An electron around a charged core in a ring with a magnetic field: local-energy bounds

In effective atomic units, H = ½(−i∇ + A)² − 1/r acts in the 2D continuum region 2 < r < 4, with ψ = 0 on both walls. The vector potential A_φ = ½r describes a uniform field B = 1. States go as e^(imφ). Bound E, the second level with m = −2, from both sides. Levels are counted within that sector.

Bounds, including intermediate ones, are rounded outwards (lower ones down, upper ones up). Gaps and shortfalls come from the printed numbers.

Here ½(m/r + A_φ)² = 2/r² − 1 + 0.125r². Since −1/r − 1 + 0.125r² ≥ −1, and the second level without it is at least 5.164, E ≥ 4.164. The terms −1 + 0.125r² are at least −0.5. Removing the walls at r = 2 and 4 lowers every level, to the Coulomb level n = 2 + 3/2 = 7/2, so E ≥ −1²/(2·3.5²) − 0.5 ≥ −0.5409. A share 0.12 of the kinetic energy holds −1/r above its level n = 5/2, −0.08/0.12. The other 0.88 sees the empty cavity, whose second level exceeds 5.164, so E ≥ 0.88·5.164 − 0.08/0.12 − 0.5 ≥ 3.377.

Put r = 2 + 2x and write the radial function as f(x). On 0 < x < 1,
  Hf = [−(1 + 2x + x²)f″ − (1 + x)f′ − (4 + 4x − 16x² − 16x³ − 4x⁴)f]/(8 + 16x + 8x²).
The boundary conditions are f(0) = 0 and f(1) = 0. Any such f with one simple node and a bounded local energy e = Hf/f is the second eigenfunction of H − e, with eigenvalue 0, so E lies between the extremes of e. The node is put at x = 1/2. For e to stay finite, f needs f″(0) = −f′(0), f″(1) = −½f′(1) and f″(1/2) = −(2/3)f′(1/2).

The simplest choice is f = 502x − 251x² − 4552x³ + 8273x⁴ − 4752x⁵ + 780x⁶ = x(1 − x)(1 − 2x)(502 + 1255x − 1791x² + 390x³). Then e = (6577 + 11982x + 5694x² + 4919x³ − 2032x⁴ − 4349x⁵ − 231x⁶ + 390x⁷)/(1004 + 4518x + 2442x² − 3874x³ − 2022x⁴ + 780x⁵), which is least near x = 0.40 and greatest at x = 1, so 4.29 ≤ E ≤ 8.06.

Degree 8 allows:
  f = x(1 − x)(1 − 2x)(6 + 15x − 19x² + 6x³ − 12x⁴ + 8x⁵) = 6x − 3x² − 52x³ + 93x⁴ − 68x⁵ + 56x⁶ − 48x⁷ + 16x⁸,
  f′ = 6 − 6x − 156x² + 372x³ − 340x⁴ + 336x⁵ − 336x⁶ + 128x⁷,
  f″ = −6 − 312x + 1116x² − 1360x³ + 1680x⁴ − 2016x⁵ + 896x⁶,
  (8 + 16x + 8x²)·Hf = 300x − 336x² − 460x³ − 224x⁴ − 936x⁵ + 2148x⁶ + 592x⁷ − 716x⁸ − 208x⁹ − 288x¹⁰ + 64x¹¹ + 64x¹²,
  e = (75 + 141x + 158x² + 136x³ − 142x⁴ − 161x⁵ − 51x⁶ − 10x⁷ + 20x⁸ + 8x⁹)/(12 + 54x + 34x² − 34x³ − 38x⁴ − 20x⁵ + 8x⁶ + 16x⁷).
Expand both polynomials in x^j(1 − x)^(9 − j):
j | numerator | denominator | ratio
0 | 75 | 12 | 6.25
1 | 816 | 162 | 5.04
2 | 3986 | 898 | 4.44
3 | 11490 | 2724 | 4.22
4 | 21338 | 5008 | 4.26
5 | 26019 | 5762 | 4.52
6 | 20331 | 4090 | 4.97
7 | 9457 | 1688 | 5.60
8 | 2218 | 360 | 6.16
9 | 174 | 32 | 5.44
The denominators are positive, so f has no other zero and e is a weighted mean of the ratios. Rows 3 and 0, rounded outwards, prove 4.21 ≤ E ≤ 6.25.

The next level in the sector is Δ ≈ 6.17 higher. Polynomials that share a numerical solution's node, near x = 0.4821, are fitted to flatten e about its energy. Checked exactly, they give:
degree | lower | upper | gap/Δ | seconds
8 | 4.90 | 5.06 | 0.026 | 0.02
10 | 4.9831 | 4.9880 | 7.9e-4 | 0.02
12 | 4.98551 | 4.98564 | 2.1e-5 | 0.03
14 | 4.9855729 | 4.9855783 | 8.8e-7 | 0.05

At E ≈ 4.986 the eigenfunction's series begins x − 0.5x² − 6.98x³ + 3.74x⁴ + 14.1x⁵, and f/6 begins x − 0.5x² − 8.67x³ + 15.5x⁴ − 11.3x⁵. The printed f of degree 8 has ⟨r⟩ ≈ 2.990, against 3.014 for the eigenfunction (both uncertified). Its bounds are 0.33 Δ apart, while its mean energy is only 0.0013 Δ below E (from unrounded values). With the node held at 1/2, the fit of degree 14 gives only 4.49 ≤ E ≤ 5.46, a gap of 0.16 Δ. The comparison bounds fall short of the best upper bound by 0.13 Δ (potential's minimum), 0.90 Δ (free atom) and 0.26 Δ (shared kinetic energy).

Local-energy bounds on the lowest level at five values of m:
m | lower | upper
1 | 2.5560 | 2.5561
0 | 1.9955 | 1.9956
−1 | 1.5560 | 1.5561
−2 | 1.2368 | 1.2369
−3 | 1.0359 | 1.0360
So E lies above the lowest levels of m = 1, 0, −1, −2 and −3.